Stretching zero-point energy of oxetan-3-ol

Consider the 6 bonds to hydrogen of oxetan-3-ol (SMILES OC1COC1), with the dihedral H–C–O–H near 180°, leaving out all other motion: 1 and 2 are C–H (1.110 Å, a = 1.98 Å⁻¹); 3 and 4 are C–H (1.104 Å, a = 1.96 Å⁻¹); 5 is C–H (1.101 Å, a = 1.95 Å⁻¹); 6 is O–H (0.968 Å, a = 2.36 Å⁻¹). With Δrᵢ a bond's extension and aᵢ its Morse parameter, let xᵢ = aᵢΔrᵢ ∈ ℝ, pᵢ = −i∂/∂xᵢ and yᵢ = 1 − exp(−xᵢ). Wilson's kinetic matrix and B3LYP/def2-SVP force constants, rounded and without couplings under 0.4%, give symmetric matrices g and f. In cm⁻¹, H = p·gp + y·fy, with

p·gp = 71.1(p₁² + p₂²) + 69.7(p₃² + p₄²) + 68.9p₅² + 99p₆² − 3.5(p₁p₃ + p₂p₄),
y·fy = 31700(y₁² + y₂²) + 33800(y₃² + y₄²) + 35000y₅² + 36600y₆² + 700(y₁y₃ + y₂y₄) − 300y₅y₆.

Bound its lowest eigenvalue E. All claims are about this model, not about experiment.

Bounds, including any figure marked "at least", are rounded outwards (lower ones down, upper ones up); within lower bounds, ε and d·η/2 are rounded up, and the bonds' energies down. The percentages below come from the printed numbers.

Uncoupled, each bond would be a Morse oscillator with energy √(gᵢᵢfᵢᵢ) − gᵢᵢ/4, in all 2·1483.5144 + 2·1517.4561 + 1535.6755 + 1878.7730 = 9416.3895. Since |2gᵢⱼpᵢpⱼ| ≤ ε(gᵢᵢpᵢ² + gⱼⱼpⱼ²) for ε = |gᵢⱼ|/√(gᵢᵢgⱼⱼ), and likewise for f, paying for the cross terms leaves the shares (0.975, 0.975, 0.975, 0.975, 1, 1) of the gᵢᵢ and (0.989, 0.989, 0.989, 0.989, 0.995, 0.995) of the fᵢᵢ. So E ≥ 2·1456.89 + 2·1490.22 + 1531.78 + 1874 = 9300, and with one quantum in bond 1 the next level is at least 12109.82.

Completing a square with any vector field F(x) gives p·gp ≥ div F − F·g⁻¹F. Take F = N(y − η) for a matrix N with diagonal d, so that div F = Σdᵢ(1 − yᵢ), and put η = f⁻¹d/2. What remains is a quadratic form, and

E ≥ tr N − d·η/2 whenever f − Nᵀg⁻¹N ⪰ 0.

For N = diag(1490.3, 1490.3, 1523.8, 1523.8, 1549.3, 1899.9) that matrix has the pivots 443, 443, 3.70, 3.70, 162, 0.399, and E ≥ 9477.4 − 110.63. The choice N = √(gf) makes the matrix vanish. Its trace is half the sum of the harmonic frequencies 2995.8, 2995.8, 3075.6, 3075.6, 3105.7, 3807.1, which before their rounding is at least 9527.7977. It has d = (1501.05, 1501.05, 1534.64, 1534.64, 1552.90, 1903.52) and η = (0.0234, 0.0234, 0.0225, 0.0225, 0.0223, 0.0261), whose unrounded values give d·η/2 ≤ 111.7819.

From above, take the product of exp(−bᵢ(1 − mᵢ)xᵢ + bᵢyᵢ), with b = (21.12, 21.12, 22.02, 22.02, 22.54, 19.23) and means ⟨y⟩ = m = (0.0234, 0.0234, 0.0225, 0.0225, 0.0223, 0.0261). Its energy is 4652.983 (kinetic) + 4652.140 (variances) + 111.838 (m·fm). Ritz's method multiplies it by polynomials in y. Each distance below is to the best opposite bound, 9416.023443 or 9416.023445, relative to the anharmonic correction 111.7819.

method | bound | distance | time
N diagonal | ≥ 9366.77 | 44% | 30 ms
N on bonds that meet (10 entries) | ≥ 9408.9 | 6.4% | 20 ms
N full (36 entries) | ≥ 9416.0158 | 0.0068% | 5 ms
degree 0 (1 function) | ≤ 9416.97 | 0.85% | 30 ms
degree 2 (28 functions) | ≤ 9416.039 | 0.014% | 40 ms
degree 4 (210 functions) | ≤ 9416.023461 | 1.6×10⁻⁵% | 60 ms
degree 6 (924 functions) | ≤ 9416.023445 | 1.8×10⁻⁶% | 70 ms

Temple's inequality, with the variance 0.001381 at degree 6 and the next level's bound 12109.82, gives E ≥ 9416.023443. That beats the full N. So 9416.023443 ≤ E ≤ 9416.023445 for oxetan-3-ol, and the uncoupled value is too high by at least 0.36.

Forcing some entries of N to zero, and maximizing its trace again, shows what the 5 kinds of pair with the largest |NᵢⱼNⱼᵢ| are worth; the loss is the fall in the lower bound. Couplings are relative to the geometric mean of the diagonal, and the correlation of the y's is the Ritz state's.

pairs | bonds | in g | in f | correlation | loss
(1,3) (2,4) | C–H, C–H | −0.025 | 0.011 | −0.018 | 42
(5,6) | C–H, O–H | 0 | −0.004 | 0.002 | 7.0
(1,2) | C–H, C–H | 0 | 0 | −2×10⁻¹¹ | <0.3
(1,4) (2,3) | C–H, C–H | 0 | 0 | −2×10⁻¹¹ | <0.3
(1,5) (2,5) | C–H, C–H | 0 | 0 | 0.000 | <0.3

For other masses, recalculate the full N, and the Ritz value at degree 6 with b and m adapted to the new g. A deuteron on bond 1 makes g₁₁ = 38.34 and 9025.1035 ≤ E ≤ 9025.1116. A deuteron on bond 3 makes g₃₃ = 37.6 and 9016.2362 ≤ E ≤ 9016.2444. A deuteron on bond 5 makes g₅₅ = 37.12 and 9010.9323 ≤ E ≤ 9010.9399. A deuteron on bond 6 makes g₆₆ = 52.46 and 8909.8298 ≤ E ≤ 8909.8374. In this model deuterium therefore prefers bond 6 (O–H), by at least 100 cm⁻¹.

Gaps and ratios use the printed bounds unless stated. Intermediate decimals and uncertified values are each rounded from full precision. The final lower bound is from Temple's inequality.